BeB⁸⁺ at a bond length of 0.25: a short moment bootstrap, with its complete proof

An electron moves around two fixed nuclei on the z axis: A, of charge 5, at z = −0.125, and B, of charge 4, at z = 0.125. The boron nucleus is A, not B. The electron's distances are a from A and b from B. E is the ground-state energy. In atomic units, without the constant Coulomb energy between A and B,
  H = −∇²/2 + V, with V = −5/a − 4/b.
A large variational calculation gives a computed E, which guides the searches but is not used in the proofs. The task is to bound E from both sides without a basis set, by a proof that can be checked by hand.

Use the prolate spheroidal coordinates λ = 4(a + b) and μ = 4(a − b), and let p = λ² − μ², so that λ ≥ 1, −1 ≤ μ ≤ 1 and V = 8μ/p − 72λ/p. The lowest state is unique and has no nodes, so it is a function of λ and μ. With Δ = ∇²,
  |∇λ|² = 64(λ² − 1)/p, |∇μ|² = 64(1 − μ²)/p, ∇λ·∇μ = 0, Δλ = 128λ/p, Δμ = −128μ/p.

Let ψ be the lowest state, ⟨X⟩ the mean of X with weight |ψ|², and g = ∇ ln ψ. For any function f, ⟨f(H − E)⟩ = 0, which after integrating by parts reads
  ⟨f|g|²/2 + f(V − E) − Δf/4⟩ = 0.
For any vector field Y, integrating by parts gives
  ⟨Y·g + div Y/2⟩ = 0,
where div(h∇v) = ∇h·∇v + hΔv. Here Y and ∇f must stay bounded near the charges, have no jumps, and grow at most like a power, so that no boundary term is left. The bootstrap keeps a few of these identities, forgets that they come from a wave function, and allows any probability distribution of the configuration and of g that satisfies them. The bound is the lowest energy of any allowed distribution. An identity that this distribution already satisfies can't improve it alone. One that it violates may not either, if other distributions tie with it. To prove a bound, add the identities with multipliers, so that f and Y become sums. Completing the square in g gives
  ⟨f(V − E) − Δf/4 + div Y/2 − |Y|²/(2f)⟩ ≤ 0, provided that f ≥ 0.
So if the function in these brackets is nowhere negative with E₀ in place of E, then (E − E₀)⟨f⟩ ≥ 0, and E ≥ E₀. “Proved” means that this was verified rigorously for all configurations by Bernstein subdivision. Proved bounds are rounded outwards, the window comes from the printed bounds, and its percentage is rounded up. Limits are for ε → 0⁺, and a vanishing probability can still add to a mean that is large there. The distributions are rounded, so they meet even the kept identities only to within about 3% of their terms.

Each round scans a list of 18 simple identities for single additions, taking each f with its matching Y. It also looks for groups, by adding all the identities up to some degree and, if they gain, dropping the least useful in turn. It sets aside additions that gain too little, are numerically doubtful, or would bring more than 6 new identities or 11 in all. Of the rest it keeps the one with the largest estimate of ln(old gap/new gap)/(n + 1), even if another has a better bound. Here n is the number of identities added, and the gap is to the computed E. Any other additions shown are picked afterwards, and only if their bounds are worse and don't nearly tie. The tests on the distributions also come afterwards, and play no part in the choice.

Start with (1) and (2):
  (1) f = 1: ⟨|g|²⟩/2 + 8⟨μ/p⟩ − 72⟨λ/p⟩ − E = 0.
  (2) Y = ∇λ: ⟨∇λ·g⟩ + 64⟨λ/p⟩ = 0.
With f = 1 and Y = 1.25∇λ, E ≥ −50 is proved.
The allowed distribution with the lowest energy is about this one (computed), which no wave function has:
  probability 1 at λ = 1/ε + 1, μ = 0 (far away, in the midplane), with g = −1.25∇λ
  probability 2.5ε at λ = 1, μ = ε − 1 (at A), with g = −1.25∇λ

Round 1. Some of the candidate identities, tested on this distribution with E = −50:
  (3) Y = μ∇μ: ⟨μ∇μ·g⟩ + 32⟨1/p⟩ − 96⟨μ²/p⟩ = 0.
    Here the left side is 0 + 40 − 120 ≈ −80.
  (4) Y = μ∇λ: ⟨μ∇λ·g⟩ + 64⟨λμ/p⟩ = 0.
    Here the left side is 0 − 80.0 ≈ −80.0.
  (5) f = λ: ⟨λ|g|²⟩/2 − 32⟨λ/p⟩ − 72⟨λ²/p⟩ + 8⟨λμ/p⟩ − E⟨λ⟩ = 0.
    Here the left side tends to +∞.
  (6) Y = λ∇λ: ⟨λ∇λ·g⟩ + 96⟨λ²/p⟩ − 32⟨1/p⟩ = 0.
    Here the left side tends to −∞.
Adding identities to those kept so far would give (computed):
  (3): E ≥ −31.0
  (4): no gain (meaning under about 1% of what is left to gain)
  (5) and (6): E ≥ −47.3
Keep (3). With f = 1 and Y = 0.92∇λ − 0.4μ∇μ, E ≥ −31.1 is proved.
The allowed distribution with the lowest energy is about this one (computed), which no wave function has:
  probability 1 at λ = 1.68, μ = −0.63 (0.13 from A), with g = −0.92∇λ − 0.25∇μ

Round 2. Some of the candidate identities, tested on this distribution with E = −31.1:
  (4) as above.
    Here the left side is 27.9 − 27.9 ≈ 0.0.
  (7) Y = ∇μ: ⟨∇μ·g⟩ − 64⟨μ/p⟩ = 0.
    Here the left side is −4.0 + 16.6 ≈ 12.6.
  (8) f = μ: ⟨μ|g|²⟩/2 + 32⟨μ/p⟩ − 72⟨λμ/p⟩ + 8⟨μ²/p⟩ − E⟨μ⟩ = 0.
    Here the left side is −13.1 − 8.3 + 31.4 + 1.3 − 19.6 ≈ −8.3.
Adding identities to those kept so far would give (computed):
  (4): no gain
  (7): E ≥ −29.31
  (4) and (8): E ≥ −29.64
Keep (7). The optimum is near f = 1 and Y = 0.879∇λ + (0.149 − 0.307μ)∇μ.
The search goes on, and adds identities in two more rounds. A short proof is then sought for each round in turn, from the last back, and this is the latest round that gives one. The best bound proved along the way, by Bernstein subdivision, is E ≥ −28.512, with f = 1 + 0.007λ² + 0.057μ² and Y = (0.8084 + 0.054λ + 0.045μ²)∇λ + (0.1476 − 0.2502μ − 0.014μ²)∇μ.

For a short proof, settle for E₀ = −29.4. Try larger and larger scales for the multipliers, rounding them to whole numbers one at a time and optimizing the rest again. The shortest proof found has f = 70 and Y = 62∇λ + (10 − 21μ)∇μ. Then
  Δf = 0
  div Y = −64(21 − 124λ + 20μ − 63μ²)/p
  |Y|² = 246016(λ² − 1)/p + 64(1 − μ²)(10 − 21μ)²/p
  U = f(V − E₀) − Δf/4 + div Y/2 = 2(1029p − 8(42 + 67λ + 5μ − 126μ²))/p
No term of f is negative, so it remains to show that 2fU ≥ |Y|². Multiply by D = λ² − μ², which is positive:
  2DU = −1344 − 2144λ − 160μ + 4116λ² − 84μ²
  D|Y|² = −239616 − 26880μ + 246016λ² + 21824μ² + 26880μ³ − 28224μ⁴
  N = D(2fU − |Y|²) = 145536 − 150080λ + 15680μ + 42104λ² − 27704μ² − 26880μ³ + 28224μ⁴
N/(Df²) is lowest near λ = 1.8, μ = 1, so try simple squares, including some that are small there, along with factors that can't be negative in any configuration, and choose among them by linear programming:
  N = 3050(5 − 3λ)² + 14645(2 − λ)² + 600(1 − μ)²(4 + 7μ)² + 189(1 − μ²)(3 + 5μ)²/4 + 400(1 − μ) + 525(1 + μ)(1 − μ²)/2 + 73/4 + 9λ² + 5μ²/2 + 21μ⁴/4
In the final forms, every term is a product of squares and of factors that are nonnegative in the allowed ranges, so N ≥ 0 everywhere, and E ≥ −29.4.

For an upper bound, try ψ = P exp(−S), with S = αλ and P a polynomial. With the parameters optimized (computed), a constant polynomial gives −28.078.
For one more term in it, 10 candidates are tried. The best, and a few of those that do clearly worse, would give:
  λ³: −28.082
  λ²μ²: −28.125
  μ³: −28.148
  μ²: −28.231
Keep μ².
The other nine are tried for the next term, and are listed in the same way:
  λμ²: −28.231
  μ: −28.397
  λ²: −28.236
  μ³: −28.311
  λμ: −28.339
Keep μ.

Take S = 7λ/8 and P = 6 + μ² − μ. By the variational principle E ≤ ⟨WP² + |∇P|²/2⟩/⟨P²⟩, where ⟨X⟩ is now the mean of X with weight exp(−2S). Here
  W = V + ΔS/2 − |∇S|²/2 = (49 − 32λ + 16μ − 49λ²)/(2p)
  P² = 36 − 12μ + 13μ² − 2μ³ + μ⁴
  |∇P|²/2 = 32(1 − 4μ + 3μ² + 4μ³ − 4μ⁴)/p
The volume element is proportional to λ² − μ², with μ from −1 to 1 and λ from 1 to ∞. Every integrand is then a polynomial times exp(−kλ), and the integrals Aₙ of λⁿ exp(−kλ) obey Aₙ = A₀ + nAₙ₋₁/k.
With the exact means, ⟨P²⟩ = 7246/181 and ⟨WP² + |∇P|²/2⟩ ≈ −1136.77, which proves E ≤ −28.395.

Together, −29.4 ≤ E ≤ −28.395, a window of 1.005. The continuum starts at 0, so the state is bound, and the window is at most 3.6% of its binding energy.